Barta's bound for the XY model on a sawtooth ring of 5 triangles

For 10 spins 1/2, H = Σ (−SᵢˣSⱼˣ − SᵢʸSⱼʸ) over 15 bonds: 1–2, 1–3, 1–9, 1–10, 2–3, 3–4, 3–5, 4–5, 5–6, 5–7, 6–7, 7–8, 7–9, 8–9, 9–10. Bound the lowest energy E with total Sᶻ = 0, and the step from E to the lowest energy with Sᶻ = 1.

Bounds are rounded outwards (lower ones down, upper ones up) unless marked “about”, and the stars' minima are rounded down. Errors and the step's range come from the printed bounds.

Every exchange element is −1/2, though the graph has odd loops, so E ≥ min Hψ/ψ for any ψ > 0 on the 252 configurations with 5 spins down. If a counts antiparallel bonds, ψ = 1 has Hψ/ψ = −0.5a. As a is at most 10 and averages 15×2×5×5/(10×9) = 25/3, −5 ≤ E ≤ −4.166.

Take ψ = tᵃ with t = 1. Exchanging an antiparallel bond's spins adds −½t^(the change in a) to the diagonal energy. The worst configuration at each a:
a | configurations | down spins of the worst | Hψ/ψ
10 | 102 | {1,2,4,5,7} | −½(5 + 4t⁻² + t⁻⁴) ≥ −5.000
8 | 100 | {1,2,4,5,6} | −½(3t² + 1 + 3t⁻² + t⁻⁴) ≥ −4.000
6 | 40 | {1,2,3,4,6} | −½(t⁴ + 3t² + 1 + t⁻²) ≥ −3.000
4 | 10 | {1…5} | −½(2t⁴ + 2t²) ≥ −2.000
So E ≥ −5.000. No other t does better.

For comparison, a star of d bonds with Sᶻ = m has its lowest level at −Δ/4 − ½√((d+1)²/4 + (Δ² − 1)m²) if |m| ≤ (d − 1)/2, where Δ = 0 is the zz coupling. Its polarized states, at Δd/4, lie higher. H is half the sum of the stars of 2 and 4 bonds around every site, with the minima −½√(1.5² − 1×0.5²) and −½√(2.5² − 1×0.5²), so E ≥ ½(−5×0.708 − 5×1.225) = −4.8325.

The eigenvector certifies −4.44506 ≤ E ≤ −4.44505. Barta's and Rayleigh's bounds, each optimized, with parameters counted after symmetry and errors relative to that upper end:
  tᵃ (1 parameter): −5.000 (12%) and −4.415 (0.68%)
  a factor per bond (2 parameters): −4.615 (3.8%) and −4.428 (0.38%)
  + pairs at distance 2 (5 parameters): −4.474 (0.65%) and −4.44476 (0.0065%)
  + all pairs (5 parameters): −4.474 (0.65%) and −4.44476 (0.0065%)
Rayleigh's best t is about 1.224, and at its unrounded value Barta's bound is about −5.001.

With 4 spins down, such functions give [−4.328, −4.28863]. So by them alone the step lies between −4.328 + 4.44476 = 0.11676 and −4.28863 + 4.474 = 0.18537. That sector's eigenvector certifies [−4.28895, −4.28894], and the two eigenvectors narrow the difference to [0.1561, 0.15612].